Effective mass along ∇y from the ground state's density, in a centred rectangular lattice with plane group c2mm

In the infinite continuum, H = −∇² + (∇²√ρ)/√ρ has ground state √ρ, where

ρ = 1 + 0.3 C₁ − 0.6 C₂
C₁ = cos x cos y
C₂ = cos 2y

The coordinates are the phases of the reciprocal basis vectors, in which ∇² = ∂x² + 0.5∂y². For small k along ∇y the lowest band is φ|k|². Bound φ = m/m*, which is also a mean-field condensate's superfluid fraction at this density.

Bounds are rounded outwards (lower ones down, upper ones up). Percentages come from the printed numbers.

For periodic u, the state √ρ exp(iκ(y + u)) has energy κ²J, where J = ⟨ρ|∇(y + u)|²⟩ is a mean over the cell. The best u is exact to order κ², so φ = min J/0.5. Subdivision and a term-by-term estimate prove 0.1 ≤ ρ ≤ 1.62, so φ ≥ 0.1. By Cauchy–Schwarz, any conserved current also gives a lower bound. A uniform one gives φ ≥ 1/⟨1/ρ⟩ ≥ 0.68, and straight streamlines (Leggett) the mean of each line's harmonic mean, φ ≥ 0.69. At fixed y, ρ averages to 1 − 0.6 cos 2y, so the best u(y) gives the harmonic mean of that, φ ≤ 0.81.

Any u has a residual r = ∇·ρ∇(y + u), and correcting it would lower J by exactly ⟨r (−∇·ρ∇)⁻¹ r⟩. Replacing ρ there by its extremes puts the minimum between J − R/0.1 and J − R/1.62, where R = ⟨r (−∇²)⁻¹ r⟩. These five waves are needed, with −∇²f = tf:

wave | t | mean square
f₁ = cos x sin y | 1.5 | 1/4
f₂ = sin 2y | 2 | 1/2
f₃ = cos x sin 3y | 5.5 | 1/4
f₄ = cos 2x sin 2y | 6 | 1/4
f₅ = sin 4y | 8 | 1/2

∇y·∇C₁ = −0.5 f₁ and ∇y·∇C₂ = −f₂. So u = 0 has r = −0.15 f₁ + 0.6 f₂ and R = 0.15²×(1/4)/1.5 + 0.6²×(1/2)/2 ≈ 0.09375, giving −0.88 ≤ φ ≤ 0.89, which gains nothing from below. Next vary u in f₁ and f₂.

−∇·(C₁∇f₁) = (1/4) f₂ + (3/4) f₄
−∇·(C₂∇f₁) = −(1/4) f₁ + (5/4) f₃
−∇·(C₁∇f₂) = (1/2) f₁ + (3/2) f₃
−∇·(C₂∇f₂) = 2 f₅

With coefficients c₁ and c₂, J = 0.5 + 0.075 c₁ − 0.6 c₂ + 0.4125 c₁² + 0.075 c₁c₂ + c₂². Near its minimum, u = −0.12 f₁ + 0.3 f₂ has J ≈ 0.404 and
r = 0.003 f₁ + 0.009 f₂ − 0.225 f₃ + 0.027 f₄ + 0.36 f₅.
Then R ≈ 0.0105 (its largest parts being 77% from f₅, 22% from f₃ and 0.29% from f₄), so 0.59 ≤ φ ≤ 0.80. The best u has the symmetry of ∇y·∇ρ, and all such waves up to a cutoff give:

symmetrized waves in u | J/0.5 ≤ | φ ≥ | φ ≤ | width/(1 − φ) | time
2 with t ≤ 2 | 0.81 | 0.59 | 0.80 | 93% | 0.8 ms
5 with t ≤ 8 | 0.782 | 0.738 | 0.779 | 18% | 0.7 ms
11 with t ≤ 18 | 0.776 | 0.764 | 0.775 | 4.8% | 0.6 ms
25 with t ≤ 44 | 0.7736 | 0.7716 | 0.7735 | 0.84% | 0.7 ms
56 with t ≤ 98 | 0.773179 | 0.773072 | 0.773173 | 0.045% | 1 ms
125 with t ≤ 225.5 | 0.7731551 | 0.7731533 | 0.7731550 | 0.00075% | 2 ms

So 1.2934017 ≤ m*/m ≤ 1.2934046. Second order in ρ − 1 gives 1 − 0.09375/0.5, which is provably too high, by about 17% of 1 − φ. Along ∇x, φ lies in [0.980, 0.981], so that direction is lighter.

Changing the modulation gives:

ρ | second order | certified φ
1 + 0.15 C₁ − 0.3 C₂ | 0.953 | [0.951, 0.952]
1 − 0.15 C₁ + 0.3 C₂ | 0.953 | [0.952, 0.953]
1 − 0.6 C₂ | 0.820 | [0.799, 0.801]
1 + 0.3 C₁ | 0.993 | [0.992, 0.993]